Electron capture from hydrogen (n = 3) into N⁶⁺ (n = 15)

An electron in ℝ³ has H = −½Δ − 7/r_A − 1/r_B in atomic units, with A and B fixed R apart. In ξ = (r_A+r_B)/R and η = (r_B−r_A)/R, the level 15qσ of NH⁷⁺ has axial angular momentum m = 0, 2 nodes in ξ and 12 nodes in η, and 16rσ has one more in η (the names are those of the united atom). How close do their energies E come for 70 ≤ R ≤ 110?

Bounds are rounded outwards (lower ones down, upper ones up). Percentages and the tables' bounds on the gap come from the printed numbers.

A's n = 15 parabolic state with n₁ = 2, n₂ = 12 has E ≈ −0.1089 − 1/R − 225/(7R²) − 863.3/R³, and B's n = 3 state with n₂ = 0 has E ≈ −1/18 − 7/R + 63/R² − 504/R³. To order 1/R these uncertified curves meet at 6/(4/75) = 113, and with all their terms at 92.4. Their combinations have 12 + 0 = 12 or 13 nodes in η.

With E = −2p²/R², 2r_Ar_B(H−E) is the sum of X = −∂(ξ²−1)∂ + p²(ξ²−1) − 8Rξ on ξ > 1 and Y = −∂(1−η²)∂ + p²(1−η²) − 6Rη on |η| < 1. Both levels use X's third eigenvalue α, with Y's 13th or 14th β. Those never coincide, so 15qσ and 16rσ can't cross. As α + β grows with p and vanishes at a level, the level is above a trial energy exactly when α + β > 0 there. On Laguerre and Legendre series, X and Y are diagonal plus a sum of squares. Dropping the squares beyond a cut gives exact floors under α and β, and zeroing the coefficients beyond it gives ceilings.
At R = 92.211 and p = 23.0527, 15qσ has α ≤ −583.564 and β ≤ 583.560, so α + β ≤ −0.004, and 16rσ has α ≥ −583.5644 and β ≥ 583.5665, so α + β ≥ 0.0021. In Y, 531.4(1−η²) − 553.3η crests at η = −0.52 with the value 675.4, 91.8 above 15qσ's β ≈ 583.6, so the electron has to tunnel from B to A.

At 92.211, cuts at N Laguerre and L Legendre terms give:
N | L | 15qσ | 16rσ | apart by at least | time
6 | 36 | [−0.12585, −0.12499] | [−0.12513, −0.12474] | overlap | 20 ms
6 | 39 | [−0.12513, −0.12499] | [−0.12508, −0.12498] | overlap | 30 ms
7 | 42 | [−0.1250036, −0.1250009] | [−0.1250006, −0.1249983] | 0.0000003 | 30 ms
8 | 42 | [−0.12500143, −0.12500117] | [−0.12499880, −0.12499857] | 0.00000237 | 20 ms
8 | 46 | [−0.12500126, −0.12500121] | [−0.12499865, −0.12499860] | 0.00000256 | 30 ms
10 | 46 | [−0.12500122, −0.12500121] | [−0.12499862, −0.12499861] | 0.00000259 | 30 ms

From 70 to 110 the two trade places. The last column has each one's probability (uncertified) of being on B's side of the crest in Y's potential.
R | 15qσ | 16rσ | gap ≤ | on B
70 | [−0.145, −0.144] | [−0.135, −0.134] | 0.011 | >0.99, 0.04
92.2 | [−0.1250079, −0.1250078] | [−0.1250025, −0.1250024] | 5.5×10⁻⁶ | 0.94, 0.06
92.207 | [−0.1250034, −0.1250033] | [−0.1250003, −0.1250002] | 3.2×10⁻⁶ | 0.77, 0.23
92.211 | [−0.125001218, −0.125001217] | [−0.124998614, −0.124998613] | 2.61×10⁻⁶ | 0.49, 0.51
92.215 | [−0.1249997, −0.1249996] | [−0.1249965, −0.1249964] | 3.3×10⁻⁶ | 0.21, 0.79
92.22 | [−0.1249981, −0.1249980] | [−0.1249933, −0.1249932] | 4.9×10⁻⁶ | 0.08, 0.92
110 | [−0.1215, −0.1214] | [−0.1146, −0.1145] | 0.0070 | <0.01, >0.99

A table says nothing between its rows, but the product RE falls as R grows, by the virial theorem. So on a stretch [x, y] the gap is at least (y × 16rσ's floor at y − x × 15qσ's ceiling at x)/y. For instance,
on [104.2, 110], (104.2×0.1224 − 110×0.1146)/110 ≥ 0.00134;
on [100.3, 104.2], (100.3×0.1231 − 104.2×0.1176)/104.2 ≥ 0.000892;
on [97.7, 100.3], (97.7×0.1237 − 100.3×0.1199)/100.3 ≥ 0.000593;
on [92.2119, 92.2129], (92.2119×0.1250008 − 92.2129×0.1249977)/92.2129 ≥ 1.74×10⁻⁶;
on [92.21091, 92.2119], (92.21091×0.1250012 − 92.2119×0.1249982)/92.2119 ≥ 1.65×10⁻⁶;
on [92.20992, 92.21091], (92.20992×0.1250017 − 92.21091×0.1249987)/92.21091 ≥ 1.65×10⁻⁶;
on [75.1, 80.7], (75.1×0.1393 − 80.7×0.1287)/80.7 ≥ 0.000933;
on [70, 75.1], (70×0.1449 − 75.1×0.1312)/75.1 ≥ 0.00385.
53 stretches prove a gap of at least 1.50×10⁻⁶, 79 stretches (2.5 s) prove 2.40×10⁻⁶, and 119 stretches (4.5 s) prove 2.55×10⁻⁶. So the least gap is in [2.55×10⁻⁶, 2.61×10⁻⁶], which fixes it to 2.4%; its top end is 0.0047% of hydrogen's n = 3 binding energy.

The slopes of the two series differ by 6/R² − 190/R³ − 1078/R⁴ = 0.000448 at R = 92.2. With that, Landau–Zener theory (no bound) gives even odds of capture in one passage at the radial speed π(2.61×10⁻⁶)²/(2 ln 2 × 0.000448) = 3.4×10⁻⁸.